Bazley's bounds for Hooke's atom

Two electrons in ℝ³ have H = ½(p₁² + p₂² + r₁² + r₂²) + V in oscillator units, with V = 3/r at distance r. In atomic units that is ω = 1/9. E is the third level with relative angular momentum 4 (a singlet) and an unexcited centre of mass.

Bounds are rounded outwards (lower ones down, upper ones up). Gaps and other percentages come from the printed numbers.

Write the state as f(r) times the free r⁴ exp(−r²/4). On f, H = 7 + K + V, and means ⟨…⟩ have the weight r¹⁰ exp(−r²/2). Here Krᵏ = k rᵏ − k(k + 9) rᵏ⁻², so Kr² = −22 + 2r² and Kr⁴ = −52r² + 4r⁴. ⟨Krᵏ⟩ = 0 and ⟨r⟩ = μ = (256/63)√(2/π) ≈ 3.242198 give ⟨r²⟩ = 11, ⟨r³⟩ = 12μ, ⟨r⁴⟩ = 143, ⟨r⁵⟩ = 168μ, ⟨r⁶⟩ = 2145, ⟨r⁷⟩ = 2688μ, ⟨r⁸⟩ = 36465 and ⟨r⁹⟩ = 48384μ.

K has eigenfunctions f₀ = 1, f₁ = 1 − (1/11)r² and f₂ = 1 − (2/11)r² + (1/143)r⁴, at 0, 2 and 4, and ⟨f₁²⟩ = ⟨1 − (2/11)r² + (1/121)r⁴⟩ = 1 − 2 + 13/11 = 2/11 and ⟨f₂²⟩ = ⟨1 − (4/11)r² + (74/1573)r⁴ − (4/1573)r⁶ + (1/20449)r⁸⟩ = 1 − 4 + 74/11 − 60/11 + 255/143 = 8/143. If P projects on the first n, Schwarz's inequality gives Bazley's V ≥ P(PV⁻¹P)⁻¹P. K plus this smaller operator is an n × n matrix with all other levels untouched, so its levels are lower bounds. V⁻¹ = r/3 needs
⟨f₀|r|f₀⟩ = ⟨r⟩ = μ
⟨f₀|r|f₁⟩ = ⟨r − (1/11)r³⟩ = μ − (12/11)μ = −(1/11)μ
⟨f₁|r|f₁⟩ = ⟨r − (2/11)r³ + (1/121)r⁵⟩ = μ − (24/11)μ + (168/121)μ = (25/121)μ
⟨f₀|r|f₂⟩ = ⟨r − (2/11)r³ + (1/143)r⁵⟩ = μ − (24/11)μ + (168/143)μ = −(1/143)μ
⟨f₁|r|f₂⟩ = ⟨r − (3/11)r³ + (37/1573)r⁵ − (1/1573)r⁷⟩ = μ − (36/11)μ + (6216/1573)μ − (2688/1573)μ = −(47/1573)μ
⟨f₂|r|f₂⟩ = ⟨r − (4/11)r³ + (74/1573)r⁵ − (4/1573)r⁷ + (1/20449)r⁹⟩ = μ − (48/11)μ + (12432/1573)μ − (10752/1573)μ + (48384/20449)μ = (131/1859)μ.
Normalized, V⁻¹ ≈ [[1.081, −0.2304, −0.03195], [−0.2304, 1.228, −0.3202], [−0.03195, −0.3202, 1.361]], which is inverted before rounding.
For n = 3, inverting and adding K gives [[0.9700, 0.2002, 0.0699], [0.2002, 2.9088, 0.2184], [0.0699, 0.2184, 4.7876]], with third eigenvalue 4.815 < 6, so E − 7 ≥ 4.814.

Rayleigh–Ritz in the same functions gives upper bounds. Here are the bounds on E − 7, with gaps relative to V's shift of this level, about 0.877.
n | lower | upper | gap
3 | 4.814 | 4.930 | 13%
4 | 4.863 | 4.882 | 2.2%
8 | 4.87670 | 4.87737 | 0.076%
16 | 4.877265 | 4.877293 | 0.0032%
32 | 4.87728949 | 4.87729050 | 0.00012%
The last step divides the gap by 0.0032/0.00012 ≈ 27 ≈ 2^4.8, and 95% of the rest is the lower bound's, measured from the middle of the final enclosure. Even functions miss the cusp f′(0)/f(0) = 3/10. Inner projections and Rayleigh–Ritz on 8 powers of r, odd ones included (30 ms), give 4.87729045145 ≤ E − 7 ≤ 4.87729045146. Altogether 11.87729045145 ≤ E ≤ 11.87729045146.